Three charges: a lower bound from the local energy, built term by term

Particles 1, 2 and 3 move with masses 1, 1 and 0.2 and charges −1, −1 and 2, and their centre of mass is at rest. The distances of 1 and 2 from 3 are a and b, and from each other u. Throughout, ∇² stands for Σ∇ᵢ²/mᵢ and ∇f·∇g for Σ∇ᵢf·∇ᵢg/mᵢ, summed over the moving particles. E is the ground-state energy. In units with ħ = 1, in which the Coulomb energy of unit charges at unit distance is 1,
  H = −∇²/2 + V, with V = −2/a − 2/b + 1/u.
A large variational calculation gives E ≈ −0.529521 (computed), and the continuum starts at −1/3. The task is to prove a lower bound without a basis set.

The configurations are |a − b| ≤ u ≤ a + b. The cosines of the triangle's angles at 1, 2 and 3 are c₁ = (a² + u² − b²)/(2au), c₂ = (b² + u² − a²)/(2bu) and c = (a² + b² − u²)/(2ab). The lowest state is unique and has no nodes, so it is a function of a, b and u that is symmetric in a and b. With Δ = ∇²,
  |∇a|² = 6, |∇b|² = 6, |∇u|² = 2, ∇a·∇b = 5c, ∇a·∇u = c₁, ∇b·∇u = c₂, Δa = 12/a, Δb = 12/b, Δu = 4/u.

The local energy of φ = exp(−S) is
  W = Hφ/φ = V + ΔS/2 − |∇S|²/2.
For any state ψ of this form, integration by parts gives ⟨ψ|H − W|ψ⟩ = ∫|∇ψ − ψ∇φ/φ|²/2 ≥ 0, so E ≥ inf W (Barta's inequality). Here S must be finite inside the region. It may have cusps, but no kink across a surface, which would add a delta function to W. W is concave in the coefficients of S, so optimizing them is a convex problem with one constraint for each configuration, and only a few constraints are active. Adding a multiple of f to S changes W at the rate Δf/2 − ∇S·∇f. It can raise the best bound by at most its coefficient times the sum of these rates, weighted by the active constraints' Lagrange multipliers. Limits are for ε → 0⁺. Where W diverges, the constraint is that its leading coefficient is not negative, and the rates are those of that coefficient. The rates use the printed coefficients. Multipliers and optimized values are only computed. The multipliers add up to 1, apart from those where W diverges, and negligible ones are left out. “Proved” means that W ≥ the bound, with its denominators cleared, was verified rigorously for all configurations by Bernstein subdivision. Proved bounds are rounded down, and the gaps and their percentages come from the bounds and E as printed.

Start with S = α(a + b) + βu, for which
  W = 2(3α − 1)/a + 2(3α − 1)/b + (2β + 1)/u − 6α² − β² − 5α²c − αβc₁ − αβc₂.
With β = 0 and α = 0.334, E ≥ −1.23 is proved, which leaves a gap of 0.70 to the computed E.
At the optimum, the active constraints are:
  (1) a = 1/ε + 5, b = 5, u = 1/ε (particle 1 far away, in line on the same side of 3): W → −11α² − β² + 6α/5 − 2/5, multiplier 1
  (2) a = 5 + ε, b = ε, u = 5 (particle 2 at 3, in line on the same side of 3): εW → 6α − 2, multiplier 1
Constraint (1) lies on a = 1/ε + b, u = 1/ε, where
  W → 2(3α − 1)/b − 3(11α/6 + β/6)² − 11(α − β)²/12.

Each new term comes from a scan of simple ones, with constants sized from the variational wave function. Every candidate in turn is added, with all the coefficients roughly optimized, and one is picked by how much of the gap it closes, with a penalty for a long Δf. The other candidates shown are sampled afterwards, favouring those that gain, but leaving out any that beat it or nearly tie. Pairs of the candidates shown are tried too, though some may be skipped. A pair is kept only if it looks clearly better than those tried that include the term picked and have no tiny coefficient. The search also tries dropping a term that it added earlier, or changing any constant in it. These tries are reported only when they are adopted.

Round 1. About 110 candidates are tried for a term γf, including these:
  f = ab/(a + b), Δf = 2(6a⁴ + 5a³b + 5ab³ − 5abu² + 6b⁴)/(ab(a + b)³).
  f = ln(5 + a) + ln(5 + b), Δf = 12/(a(5 + a)) − 6/(5 + a)² + 12/(b(5 + b)) − 6/(5 + b)².
  f = au/(3 + a + u)² + bu/(3 + b + u)².
  f = au/(a + u) + bu/(b + u).
  f = au/(50 + a + b + u) + bu/(50 + a + b + u).
With all the coefficients optimized again:
  f | rates at (1), (2) | weighted sum | best γ | bound
  ab/(a + b) | −2.5, 6 | 3.5 | 0.058 | −1.04
  ln(5 + a) + ln(5 + b) | −0.28, 1.2 | 0.92 | 2.5 | −0.81
  au/(3 + a + u)² + bu/(3 + b + u)² | 0, 0.47 | 0.47 | no gain (meaning under about 1% of what is left to gain)
  au/(a + u) + bu/(b + u) | −3.4, 6 | 2.6 | 0.081 | −1.06
  au/(50 + a + b + u) + bu/(50 + a + b + u) | −1.5, 0.46 | −1.0 | no gain
Keep ln(5 + a) + ln(5 + b), so that S = α(a + b) + βu + γ(ln(5 + a) + ln(5 + b)).
With γ = 2.6, β = 0.3 and α = −0.06, E ≥ −0.81 is proved, which leaves a gap of 0.28.
At the optimum, the active constraint is:
  (1) a = 5.29, b = 1.39, u = 4.14 (30° apart as seen from 3): multiplier 1

Round 2. About 110 candidates are tried for a term δf, including these:
  f = au/(5 + a + b + u) + bu/(5 + a + b + u).
  f = (a − b)²/(5 + u), Δf = 24(a − b)/(a(5 + u)) − 24(a − b)/(b(5 + u)) + 4(6 − 5c)/(5 + u) − 4(a − b)²/(u(5 + u)²) + 4(a − b)(c₂ − c₁)/(5 + u)² + 4(a − b)²/(5 + u)³.
  f = ln(20 + a + b + u), Δf = 12/(a(20 + a + b + u)) + 12/(b(20 + a + b + u)) + 4/(u(20 + a + b + u)) − 2(7 + 5c + c₁ + c₂)/(20 + a + b + u)².
  f = (a − b)²/(3 + a + b), Δf = 24(a − b)/(a(3 + a + b)) − 24(a − b)/(b(3 + a + b)) + 4(6 − 5c)/(3 + a + b) − 12(a − b)²/(a(3 + a + b)²) − 12(a − b)²/(b(3 + a + b)²) + 4(6 + 5c)(a − b)²/(3 + a + b)³.
With all the coefficients optimized again:
  f | rate at (1) | best δ | bound
  au/(5 + a + b + u) + bu/(5 + a + b + u) | −0.27 | −0.57 | −0.719
  (a − b)²/(5 + u) | −2.7 | −0.069 | −0.660
  ln(20 + a + b + u) | −0.020 | −5.7 | −0.742
  (a − b)²/(3 + a + b) | −2.1 | −0.073 | −0.684
Keep (a − b)²/(5 + u), so that S = α(a + b) + βu + γ(ln(5 + a) + ln(5 + b)) + δ(a − b)²/(5 + u).
With δ = −0.07, γ = 0.8, β = 0.15 and α = 0.174, E ≥ −0.661 is proved, which leaves a gap of 0.13.
At the optimum, the active constraints are:
  (1) a = 4.85, b = 2.24, u = 4.14 (58° apart as seen from 3): multiplier 1
  (2) a = ε + ε², b = ε², u = ε (both at 3, in line on the same side of 3): ε²W → 6α + 6γ/5 − 2, multiplier 0.14

Round 3. Try other constants in the term ln(5 + a) + ln(5 + b), written as ln(k + a) + ln(k + b):
  k = 1: −0.636
  k = 2: −0.643
  k = 10: −0.670
  k = 30: −0.740
Keep k = 1, so that S = α(a + b) + βu + γ(ln(1 + a) + ln(1 + b)) + δ(a − b)²/(5 + u).
With δ = −0.08, γ = 0.1, β = 0.15 and α = 0.236, E ≥ −0.638 is proved, which leaves a gap of 0.11.
At the optimum, the active constraints are:
  (1) a = 3.51, b = 1.49, u = 3.29 (69° apart as seen from 3): multiplier 0.78
  (2) a = 1.05/ε, b = 1.05/ε, u = 0.1/ε (both far away, 5° apart as seen from 3): W → −4841α²/441 − 2αβ/21 − β², multiplier 0.22

Round 4. About 100 candidates are tried for a term ηf, including these:
  f = au/(10 + a + u)² + bu/(10 + b + u)².
  f = (a − u)²/(10 + a + u) + (b − u)²/(10 + b + u).
  f = ln(2 + u), Δf = 4/(u(2 + u)) − 2/(2 + u)².
  f = ln(100 + u²), Δf = 12/(100 + u²) − 8u²/(100 + u²)².
  f = (a − u)²/(30 + a + u) + (b − u)²/(30 + b + u).
  f = au/(3 + a + u)² + bu/(3 + b + u)².
  f = ab/(50 + a + b + u).
With all the coefficients optimized again:
  f | rates at (1), (2) | weighted sum | best η | bound
  au/(10 + a + u)² + bu/(10 + b + u)² | 0.0018, 0 | 0.0014 | no gain
  (a − u)²/(10 + a + u) + (b − u)²/(10 + b + u) | 0.53, −3.5 | −0.36 | no gain
  ln(2 + u) | −0.021, 0 | −0.016 | −0.93 | −0.628
  ln(100 + u²) | 0.019, 0 | 0.015 | 2.0 | −0.616
  (a − u)²/(30 + a + u) + (b − u)²/(30 + b + u) | 0.22, −3.5 | −0.60 | no gain
  au/(3 + a + u)² + bu/(3 + b + u)² | −0.031, 0 | −0.024 | −2.0 | −0.599
  ab/(50 + a + b + u) | 0.11, −1.2 | −0.18 | −0.041 | −0.632
Keep au/(3 + a + u)² + bu/(3 + b + u)², so that S = α(a + b) + βu + γ(ln(1 + a) + ln(1 + b)) + δ(a − b)²/(5 + u) + η(au/(3 + a + u)² + bu/(3 + b + u)²).
With η = −2, δ = −0.094, γ = 0.27, β = 0.13 and α = 0.226, E ≥ −0.6 is proved, which leaves a gap of 0.070.
At the optimum, the active constraints are:
  (1) a = 4.36, b = 1.22, u = 3.93 (62° apart as seen from 3): multiplier 0.59
  (2) a = 7.6, b = 7.5, u = 6 (47° apart as seen from 3): multiplier 0.32
  (3) a = 1/ε + 10, b = 10, u = 1/ε + 20 (particle 1 far away, in line on opposite sides of 3): multiplier 0.09
Constraint (3) lies on a = 1/ε + 0.5ℓ, b = 0.5ℓ, u = 1/ε + ℓ for some ℓ, where
  W → 4(3α − 6δ − 1)/ℓ + 12γ/(ℓ(1 + 0.5ℓ)) − 3γ/(1 + 0.5ℓ)² − 3(α/6 + β/6 + 7δ/2 − 5γ/(6(1 + 0.5ℓ)))² − 11(α + β − 3δ + γ/(1 + 0.5ℓ))²/12.

Round 5. About 90 candidates are tried for a term ζf, including these:
  f = ln(50 + a + b + u), Δf = 12/(a(50 + a + b + u)) + 12/(b(50 + a + b + u)) + 4/(u(50 + a + b + u)) − 2(7 + 5c + c₁ + c₂)/(50 + a + b + u)².
  f = ln(5 + a − b + u) + ln(5 − a + b + u).
  f = au/(a + b + u) + bu/(a + b + u), Δf = 2(2a³b − a³u + 4a²b² − a²bu + a²u² + 2ab³ − ab²u + au³ − b³u + b²u² + bu³ + 5u⁴)/(abu(a + b + u)²).
  f = (a − b)²/(30 + a + b)³, Δf = 24(a − b)/(a(30 + a + b)³) − 24(a − b)/(b(30 + a + b)³) + 4(6 − 5c)/(30 + a + b)³ − 36(a − b)²/(a(30 + a + b)⁴) − 36(a − b)²/(b(30 + a + b)⁴) + 24(6 + 5c)(a − b)²/(30 + a + b)⁵.
  f = ln(100 + u²).
  f = ln(20 + u), Δf = 4/(u(20 + u)) − 2/(20 + u)².
  f = ln(2 + a − b + u) + ln(2 − a + b + u).
With all the coefficients optimized again:
  f | rates at (1), (2), (3) | weighted sum | best ζ | bound
  ln(50 + a + b + u) | 0.030, −0.049, 0 | 0.0020 | 2.6 | −0.597
  ln(5 + a − b + u) + ln(5 − a + b + u) | 0.18, −0.071, −0.21 | 0.065 | 0.093 | −0.597
  au/(a + b + u) + bu/(a + b + u) | 0.023, −0.40, −0.31 | −0.14 | −0.13 | −0.588
  (a − b)²/(30 + a + b)³ | −0.00030, 0.000056, 0 | −0.00016 | −150 | −0.586
  ln(100 + u²) | 0.023, 0.00095, 0 | 0.014 | 2.5 | −0.574
  ln(20 + u) | 0.0046, −0.0041, 0 | 0.0014 | 2.0 | −0.598
  ln(2 + a − b + u) + ln(2 − a + b + u) | 0.35, −0.13, −0.24 | 0.14 | 0.024 | −0.598
Keep ln(100 + u²), so that S = α(a + b) + βu + γ(ln(1 + a) + ln(1 + b)) + δ(a − b)²/(5 + u) + η(au/(3 + a + u)² + bu/(3 + b + u)²) + ζ ln(100 + u²).
With ζ = 2.5, η = −2.6, δ = −0.1, γ = 0.37, β = −0.064 and α = 0.209, E ≥ −0.575 is proved, which leaves a gap of 0.045.
At the optimum, the active constraints are:
  (1) a = 3.71, b = 1.32, u = 3.62 (76° apart as seen from 3): multiplier 0.52
  (2) a = 9.9, b = 8.2, u = 8.5 (55° apart as seen from 3): multiplier 0.4
  (3) a = 7.16, b = 1.95, u = 7.02 (78° apart as seen from 3): multiplier 0.08
  (4) a = 3 + ε, b = 3, u = ε (particles 1 and 2 together): εW → 2β + η/3 + 1, multiplier 0.026

Round 6. About 60 candidates are tried for a term κf, including these:
  f = u²/(a + b), Δf = 12/(a + b) − 12u²/(a(a + b)²) − 12u²/(b(a + b)²) − 4u(c₁ + c₂)/(a + b)² + 4u²(6 + 5c)/(a + b)³.
  f = (a − u)²/(3 + a + u) + (b − u)²/(3 + b + u).
  f = 1/(20 + a + b + u), Δf = −12/(a(20 + a + b + u)²) − 12/(b(20 + a + b + u)²) − 4/(u(20 + a + b + u)²) + 4(7 + 5c + c₁ + c₂)/(20 + a + b + u)³.
  f = au/(a + b + u) + bu/(a + b + u).
With all the coefficients optimized again:
  f | rates at (1), (2), (3), (4) | weighted sum | best κ | bound
  u²/(a + b) | 0.68, 0.67, 0.41, 0 | 0.65 | 0.018 | −0.566
  (a − u)²/(3 + a + u) + (b − u)²/(3 + b + u) | 0.48, 0.56, 0.32, −5 | 0.37 | 0.0091 | −0.571
  1/(20 + a + b + u) | −0.0022, 0.0018, 0.00038, −0.0030 | −0.00047 | −39 | −0.563
  au/(a + b + u) + bu/(a + b + u) | 0.14, −0.54, −0.21, 2 | −0.11 | −0.083 | −0.568
Keep 1/(20 + a + b + u), so that S = α(a + b) + βu + γ(ln(1 + a) + ln(1 + b)) + δ(a − b)²/(5 + u) + η(au/(3 + a + u)² + bu/(3 + b + u)²) + ζ ln(100 + u²) + κ/(20 + a + b + u).
With κ = −40, ζ = 3.6, η = −2, δ = −0.11, γ = 0.2, β = −0.19 and α = 0.196, E ≥ −0.565 is proved, which leaves a gap of 0.035.

So far, S = 0.196(a + b) − 0.19u + 0.2(ln(1 + a) + ln(1 + b)) − 0.11(a − b)²/(5 + u) − 2(au/(3 + a + u)² + bu/(3 + b + u)²) + 3.6 ln(100 + u²) − 40/(20 + a + b + u)
gives E ≥ −0.565. The gap is 5.1% of the first one, and 18% of the binding energy. Optimized, all the terms give −0.563, and leaving out one that was added earlier would give:
  without ln(1 + a) + ln(1 + b): −0.576
  without (a − b)²/(5 + u): −0.86
  without au/(3 + a + u)² + bu/(3 + b + u)²: −0.583
  without ln(100 + u²): −0.599

The search went further. Those steps are left out, as each gained little or was not proved, but they did lead to a better bound. The best one proved is E ≥ −0.56, which leaves a gap of 0.030, and comes from
  S = 0.202(a + b) − 0.226u + 0.21(ln(1 + a) + ln(1 + b)) − 0.105(a − b)²/(5 + u) − 1.9(au/(3 + a + u)² + bu/(3 + b + u)²) + 3.7 ln(100 + u²) − 60/(20 + a + b + u) − 0.3 ln(3 + a + b).